Proving the ground-state spin of heptafulvene as a site energy varies

The molecule is C₈H₈, with the SMILES C=C1C=CC=CC=C1. Its eight carbons, numbered in that order, have one π orbital each, and the eight bonds are 1–2–…–8 and 2–8. The Hamiltonian is H = −t Σ hᵢⱼ + U Σ nᵢ↑nᵢ↓, where hᵢⱼ = Σσ (c†ᵢσ cⱼσ + h.c.) hops along a bond. Here t = 1 and U = 2, so energies are in units of t.

Let H(λ) be this Hamiltonian with the energy of atom 2 raised by λ. E(S) is the finite model's lowest energy with eight electrons and total spin S. Which spin is lowest at each point of 3 ≤ λ ≤ 6?

Lower bounds are rounded down, intervals where the spin is proved are rounded inwards, and those that contain a crossing outwards. Percentages come from the printed intervals.

Values on a grid prove nothing in between, but each E is a minimum of functions linear in λ, and so is concave. It therefore lies above the chord through any two lower bounds, between their points, and below the straight line ⟨H(λ)⟩ of any one trial state, whose slope is that state's occupation of the shifted sites. The lower bounds below come from verified Cholesky factorizations (the numbers of multiplets are 1764 for S = 0 and 2352 for S = 1; 17 s in all), and the lines from the lowest state at each point, rounded upwards.

λ | E(0) ≥ | line above E(0) | E(1) ≥ | line above E(1) | other spins ≥
3 | −4.3736 | −5.8003 + 0.4757λ | −4.2179 | −5.3506 + 0.3777λ | −2.7806
4 | −3.9703 | −5.3204 + 0.3376λ | −3.9107 | −4.8943 + 0.246λ | −2.5612
4.6 | −3.7876 | −5.0473 + 0.2739λ | −3.7803 | −4.6614 + 0.1916λ | −2.4694
5 | −3.6853 | −4.8788 + 0.2388λ | −3.7095 | −4.5267 + 0.1635λ | −2.4193
6 | −3.5539 | −4.1795 + 0.1043λ | −3.5730 | −4.2543 + 0.1136λ | −2.3208

The lines above E(1) from λ = 5 and 6 meet at λ ≈ 5.459, at a height of −3.6342. The nearest rival chord, under E(0), is at −3.6250 there and clears both ends too, so S = 1 on that whole interval. Between λ = 4.6 and 5, the chord under E(1) minus the line −5.0473 + 0.2739λ above E(0) goes from 0.00706 to −0.0317, which gives S = 0 from 4.6 up to 4.67. Between λ = 5 and 4.6, the chord under E(0) minus the line −4.5267 + 0.1635λ above E(1) goes from 0.0239 to −0.0130, which gives S = 1 from 5 down to 4.741. The points were chosen one at a time, each near the middle of a long stretch that was still open. Using every interval's chords and the lines from its two ends, they decide this much:

point added | proved | share of the range left open
3 and 6 | S = 0 on (3, 3.59); S = 1 on (5.89, 6) | 77%
5 | S = 0 on (3, 3.7); S = 1 on (4.87, 6) | 39%
4 | S = 0 on (3, 4.43); S = 1 on (4.81, 6) | 13%
4.6 | S = 0 on (3, 4.67); S = 1 on (4.72, 6) | 1.7%

The singlet and the triplet cross somewhere in 4.67 ≤ λ ≤ 4.72. At λ = 4.6 their lines' slopes are 0.2739 and 0.1916, so raising λ favours the triplet.